The one-dimensional soft-Coulomb model of H₃

Three electrons on a continuous line repel by w(r) = 1/√(r² + 0.25), in atomic units. Fixed nuclei of charges 1, 1 and 1 at x = −1.5, 0 and 1.5 attract each with v(x) = −1/√((x + 1.5)² + 0.25) − 1/√(x² + 0.25) − 1/√((x − 1.5)² + 0.25). E is the lowest doublet. Nuclear repulsion is not included.

Bounds, including those on v, orbital energies and Onsager's cost, are rounded outwards (lower ones down, upper ones up). Gaps and the percentage recovered come from the printed numbers.

Cutting the line at ±9 with Neumann conditions can only lower E, and v ≥ −0.340 outside. With one, two or three electrons out there, their repulsion dropped and the rest bounded as below, the energy is at least −4.504 − 0.340 = −4.844, −2.706 − 2 × 0.340 = −3.386 or −3 × 0.340 = −1.020. So a lower bound for |x| < 9 holds on the whole line, up to −4.844.

At the nuclei, v(0) = −1/√2.5 − 2 − 1/√2.5 = −3.265 and v(1.5) = −1/√9.25 − 1/√2.5 − 2 = −2.961. Inside the cuts, orbitals 1 to 6 have energies of at least −2.70504, −2.12062, −1.48269, −0.83227, −0.60048, −0.42601. Dropping w gives E ≥ −2 × 2.70504 − 2.12062 = −7.53070.

Onsager: w is positive definite, so the three electrons with countercharges 0.8, 0.8 and 0.8 at −1.5, 0 and 1.5 have energy ≥ 0, self-terms included. In place of their repulsion, v becomes −0.2/√((x + 1.5)² + 0.25) − 0.2/√(x² + 0.25) − 0.2/√((x − 1.5)² + 0.25), at a cost of ½(3 + 0.8² + 0.8² + 0.8²)w(0) + 1.28w(1.5) + 0.64w(3) ≤ 5.940. The new levels inside the cuts give E ≥ −2 × 0.467 − 0.213 − 5.940 = −7.087, recovering 20% of w's effect (about 2.20).

A preliminary trial state gives E ≤ −5.32. Bazley's inequality w ≥ P[P(w + c)⁻¹P]⁻¹P − c holds for any projection P and shift c > 0. If P keeps the orbital products with energy under the cutoff −5.32 + 3c, all others stay at or above −5.32, and a finite matrix gives the bound. Projected singly, the pairs in the orbitals (1,1,2), even or odd under exchange, would trade means for harmonic means:
pair | number | ⟨w⟩ | 1/⟨1/(w + 0.1)⟩ − 0.1
(1,1) even | 1 | 1.083 | 0.851
(1,2) odd | 1.5 | 0.830 − 0.273 ≈ 0.557 | 0.482
(1,2) even | 0.5 | 0.830 + 0.273 ≈ 1.103 | 0.878
First order is about −7.53070 + 1.083 + 1.5 × 0.557 + 0.5 × 1.103 ≈ −5.061. The cutoff −5.02 keeps 26 doublets and gives −5.398. The best trial state's main configurations in the first eight orbitals have these uncertified weights.
orbitals | energy | in that matrix's lowest state | in the best trial state (hard-wall orbitals)
(1,1,2) | −2 × 2.70504 − 2.12062 = −7.53070 | 0.8471 | 0.8113
(1,2,3) | −2.70504 − 2.12062 − 1.48269 = −6.30835 | 0.1003 | 0.1179
(1,1,4) | −2 × 2.70504 − 0.83227 = −6.24235 | 0.0429 | 0.0495
(2,3,3) | −2.12062 − 2 × 1.48269 = −5.08600 | 0.0048 | 0.0059
(1,3,4) | −2.70504 − 1.48269 − 0.83227 = −5.02000 | left out | 0.0029
(2,2,4) | −2 × 2.12062 − 0.83227 = −5.07351 | 0.0018 | 0.0027
(1,1,6) | −2 × 2.70504 − 0.42601 = −5.83609 | 0.0012 | 0.0018
all others | – | 0.0019 | 0.0080

Rayleigh–Ritz with walls at ±9 gives upper bounds, and gaps are relative to w's effect, 2.20.
c | cutoff | Neumann states | lower | upper | gap | time
0.1 | −5.02 | 26 | −5.398 | −5.311 | 4.0% | 30 ms
0.5 | −3.82 | 74 | −5.360 | −5.323 | 1.7% | 40 ms
1 | −2.32 | 239 | −5.347 | −5.332 | 0.68% | 60 ms
2 | 0.68 | 943 | −5.3396 | −5.3357 | 0.18% | 0.39 s
So −5.3396 ≤ E ≤ −5.3357. The trial state has ⟨Σw⟩ ≈ 1.93 and largest natural occupations 1.922, 0.999, 0.069, 0.007, with 1.027, 0.946 and 1.027 electrons nearest to x = −1.5, 0 and 1.5.

Moving the three nuclei gives:
spacings | nuclear repulsion | that plus E
0.5, 0.5 | 2w(0.5) + w(1) = 3.7229 | [−3.1791, −3.1691]
1, 1 | 2w(1) + w(2) = 2.2739 | [−3.753, −3.741]
1.5, 1.5 | 2w(1.5) + w(3) = 1.59371 | [−3.7459, −3.7419]
2, 2 | 2w(2) + w(4) = 1.2182 | [−3.6456, −3.6385]
3, 3 | 2w(3) + w(6) = 0.8237 | [−3.5370, −3.5359]
So along this path the total has a local minimum between (0.5, 0.5) and (2, 2).